Stretching zero-point energy of ethylstannane

Consider the 8 bonds to hydrogen of ethylstannane (SMILES C[CH2][SnH3]), leaving out all other motion: 1 and 2 are C–H (1.102 Å, a = 1.96 Å⁻¹); 3 and 4 are C–H (1.103 Å, a = 1.94 Å⁻¹); 5 is C–H (1.104 Å, a = 1.96 Å⁻¹); 6 and 7 are Sn–H (1.725 Å, a = 1.33 Å⁻¹); 8 is Sn–H (1.724 Å, a = 1.33 Å⁻¹). With Δrᵢ a bond's extension and aᵢ its Morse parameter, let xᵢ = aᵢΔrᵢ ∈ ℝ, pᵢ = −i∂/∂xᵢ and yᵢ = 1 − exp(−xᵢ). Wilson's kinetic matrix and B3LYP/def2-SVP force constants, rounded and without couplings under 0.4%, give symmetric matrices g and f. In cm⁻¹, H = p·gp + y·fy, with

p·gp = 69.7(p₁² + p₂² + p₅²) + 68.2(p₃² + p₄²) + 29.8(p₆² + p₇² + p₈²) − 3.1(p₁p₂ + p₃p₄ + p₃p₅ + p₄p₅),
y·fy = 34300(y₁² + y₂²) + 35000(y₃² + y₄²) + 33800y₅² + 29800(y₆² + y₇²) + 29900y₈² + 370y₁y₂ + 380y₃y₄ + 450(y₃y₅ + y₄y₅).

Bound its lowest eigenvalue E. All claims are about this model, not about experiment.

Bounds, including any figure marked "at least", are rounded outwards (lower ones down, upper ones up); within lower bounds, ε and d·η/2 are rounded up, and the bonds' energies down. The percentages below come from the printed numbers.

Uncoupled, each bond would be a Morse oscillator with energy √(gᵢᵢfᵢᵢ) − gᵢᵢ/4, in all 2·1528.7671 + 2·1527.9419 + 1517.4561 + 2·934.9087 + 936.4886 = 10437.1801. Since |2gᵢⱼpᵢpⱼ| ≤ ε(gᵢᵢpᵢ² + gⱼⱼpⱼ²) for ε = |gᵢⱼ|/√(gᵢᵢgⱼⱼ), and likewise for f, paying for the cross terms leaves the shares (0.977, 0.977, 0.954, 0.954, 0.954, 1, 1, 1) of the gᵢᵢ and (0.994, 0.994, 0.987, 0.987, 0.986, 1, 1, 1) of the fᵢᵢ. So E ≥ 2·1506.69 + 2·1482.93 + 1472 + 2·934.9 + 936.48 = 10257.52, and with one quantum in bond 6 the next level is at least 12082.64.

Completing a square with any vector field F(x) gives p·gp ≥ div F − F·g⁻¹F. Take F = N(y − η) for a matrix N with diagonal d, so that div F = Σdᵢ(1 − yᵢ), and put η = f⁻¹d/2. What remains is a quadratic form, and

E ≥ tr N − d·η/2 whenever f − Nᵀg⁻¹N ⪰ 0.

For N = diag(1533, 1533, 1518.7, 1518.7, 1509.7, 942.3, 942.3, 943.9) that matrix has the pivots 566, 1.87, 1150, 835, 0.229, 3.72, 3.72, 2.44, and E ≥ 10441.6 − 105.63. The choice N = √(gf) makes the matrix vanish. Its trace is half the sum of the harmonic frequencies 1884.7, 1884.7, 1887.9, 3030.4, 3066.0, 3101.0, 3116.4, 3118.1, which before their rounding is at least 10544.6470. It has d = (1546.04, 1546.04, 1544.67, 1544.67, 1534.55, 942.36, 942.36, 943.94) and η = (0.0224, 0.0224, 0.0218, 0.0218, 0.0224, 0.0158, 0.0158, 0.0158), whose unrounded values give d·η/2 ≤ 107.8819.

From above, take the product of exp(−bᵢ(1 − mᵢ)xᵢ + bᵢyᵢ), with b = (22.18, 22.18, 22.65, 22.65, 22.02, 31.62, 31.62, 31.68) and means ⟨y⟩ = m = (0.0224, 0.0224, 0.0218, 0.0218, 0.0224, 0.0158, 0.0158, 0.0158). Its energy is 5164.54 (kinetic) + 5165.66 (variances) + 107.80 (m·fm). Ritz's method multiplies it by polynomials in y. Each distance below is to the best opposite bound, 10436.774611 or 10436.774614, relative to the anharmonic correction 107.8819.

method | bound | distance | time
N diagonal | ≥ 10335.97 | 93% | 30 ms
N on bonds that meet (22 entries) | ≥ 10436.7651 | 0.0088% | 20 ms
N full (64 entries) | ≥ 10436.7651 | 0.0088% | 3 ms
degree 0 (1 function) | ≤ 10438.0 | 1.1% | 40 ms
degree 2 (45 functions) | ≤ 10436.794 | 0.018% | 50 ms
degree 4 (495 functions) | ≤ 10436.774643 | 3.0×10⁻⁵% | 80 ms
degree 6 (3003 functions) | ≤ 10436.774614 | 2.8×10⁻⁶% | 200 ms

Temple's inequality, with the variance 0.001930 at degree 6 and the next level's bound 12082.64, gives E ≥ 10436.774611. That beats the full N. So 10436.774611 ≤ E ≤ 10436.774614 for ethylstannane, and the uncoupled value is too high by at least 0.40.

Forcing some entries of N to zero, and maximizing its trace again, shows what the 5 kinds of pair with the largest |NᵢⱼNⱼᵢ| are worth; the loss is the fall in the lower bound. Couplings are relative to the geometric mean of the diagonal, and the correlation of the y's is the Ritz state's.

pairs | bonds | in g | in f | correlation | loss
(3,4) | C–H, C–H | −0.023 | 0.005 | −0.014 | 26
(1,2) | C–H, C–H | −0.022 | 0.005 | −0.014 | 25
(3,5) (4,5) | C–H, C–H | −0.022 | 0.007 | −0.014 | 34
(1,3) (2,4) | C–H, C–H | 0 | 0 | 0.000 | <0.3
(1,4) (2,3) | C–H, C–H | 0 | 0 | 0.000 | <0.3

For other masses, recalculate the full N, and the Ritz value at degree 6 with b and m adapted to the new g. A deuteron on bond 1 makes g₁₁ = 37.6 and 10034.069 ≤ E ≤ 10034.079. A deuteron on bond 3 makes g₃₃ = 36.75 and 10033.401 ≤ E ≤ 10033.413. A deuteron on bond 5 makes g₅₅ = 37.6 and 10036.870 ≤ E ≤ 10036.881. A deuteron on bond 6 makes g₆₆ = 15.02 and 10167.127 ≤ E ≤ 10167.138. A deuteron on bond 8 makes g₈₈ = 15.02 and 10166.669 ≤ E ≤ 10166.679. In this model deuterium therefore prefers bond 3 (C–H), by at least 0.65 cm⁻¹.

Gaps and ratios use the printed bounds unless stated. Intermediate decimals and uncertified values are each rounded from full precision. The final lower bound is from Temple's inequality.